Two qubits with antisymmetric exchange, and one mode with bond coupling

With Pauli matrices X, Y, Z and an untruncated oscillator a, in units of a's quantum,
H = 1.5(Z₁ + Z₂) + X₁Z₂ − Z₁X₂ + a†a + 0.25(X₁Z₂ − Z₁X₂)(a + a†).
Bound the ground energy E from below, by sums of squares and by constraints on the ground state's moments.

Bounds are rounded outwards (lower ones down, upper ones up). Gaps and percentages come from the printed numbers.

H is real. A Ritz state with up to 6 quanta gives E ≤ −3.70721171, which is S ≈ 0.102 below the uncoupled level at −3.6056. Dropping the square A†A with A = 0.25(X₁Z₂ − Z₁X₂) + a leaves −0.125 + 1.5(Z₁ + Z₂) + X₁Z₂ − Z₁X₂ + 0.125Y₁Y₂, so E ≥ −3.7719, a gap of 0.63 S.

Any other squares A†A may be dropped too, if what remains acts on the qubits alone. Letting A combine a, a† and qubit operators of the same symmetry gives −3.70748, closing 99.6% of that gap. Further terms in A, the best pair first, with the runners-up in brackets:
Y₁Y₂a and Y₁Y₂a†: −3.7072180, 99.99% closed (in their place, the pair with X₁Z₂a would reach about −3.7072573 and that with Z₁X₂a −3.7072573).

Pruned and rounded, such a certificate is H = R + Σ Qᵢⱼvᵢ†vⱼ, with Q positive semidefinite and given by its lower triangle:
v = (X₁, X₂, iX₁Y₂, iY₁Z₂, Z₁X₂, iZ₁Y₂, a, Y₁Y₂a, Y₁Y₂a†),
Q = [0.452; −0.422, 0.451; 0.509, −0.5, 0.602; 0.442, −0.422, 0.5, 0.437; −0.663, 0.75, −0.794, −0.672, 1.302; 0.419, −0.445, 0.5, 0.419, −0.75, 0.451; −0.077, −0.076, 0, −0.055, −0.25, 0.1, 0.502; 0.022, 0.023, 0.09, 0.001, 0.124, 0, 0, 0.483; −0.078, 0.078, −0.09, −0.077, 0.126, −0.077, 0, 0, 0.015].
Expanding reproduces H's terms with oscillators, here up to adjoints:
X₁Z₂a: 0.124 + 0.126 = 0.25
Z₁X₂a: −0.25
a†a: 0.502 + 0.483 + 0.015 = 1
X₁a: −0.077 + 0.077 = 0
Z₁a: 0.09 − 0.09 = 0
X₂a: −0.076 − 0.001 + 0.077 = 0
iY₁Z₂a: 0.023 − 0.078 + 0.055 = 0
iZ₁Y₂a: 0.022 + 0.078 − 0.1 = 0
What remains is R = −3.71 + 0.006(X₁X₂ + Y₁Y₂ − Z₁Z₂), whose lowest eigenvalue gives E ≥ −3.716. This short version closes 86% of the first gap.

Allowing every A that is linear in the oscillator is the same as minimizing ⟨H⟩ over moments of degree 2 with all ⟨A†A⟩ ≥ 0, and gives −3.70721173. An eigenstate also has ⟨[H, O]⟩ = 0.
A ground state has ⟨O†[H, O]⟩ ≥ 0 as well, since O cannot lower its energy. One case limits the fourth moment:
O = a²: ⟨0.5(X₁Z₂a†²a − Z₁X₂a†²a) + 2a†²a²⟩ ≤ 0.

With O running over the products whose commutator fits the degree, and ⟨Oᵢ†[H, Oⱼ]⟩ a positive matrix, these constraints leave the bound at −3.70721173, a gap of 2.0e-7 S, both at degree 2 (51 moments, 50 ms) and at degree 4 (125 moments, 0.1 s). The solver's residuals are bounded with the ground state's ‖aᵏψ‖ ≤ 0.5ᵏ, which follows from taking those powers for O. Maximizing ⟨H⟩ under all the constraints gives E ≤ −3.7072117 with no trial state.

With ⟨H⟩ held below the Ritz bound, the squares and commutators of degree 4, with the limits on fourth moments, enclose these moments of the equal mixture of ground states:
moment | optimum with squares of degree 2 (uncertified) | proved
⟨Z₁⟩ | −0.795 | [−0.7948, −0.7947]
⟨Z₂⟩ | −0.795 | [−0.7948, −0.7947]
⟨X₁Z₂⟩ | −0.601 | [−0.6008, −0.6007]
⟨Z₁X₂⟩ | 0.601 | [0.6007, 0.6008]
⟨X₁Z₂a⟩ | −0.216 | [−0.2156, −0.2155]
⟨Z₁X₂a⟩ | 0.216 | [0.2155, 0.2156]
⟨a²⟩ | 0.108 | [0.1077, 0.1078]
⟨a†a⟩ | 0.094 | [0.0942, 0.0943]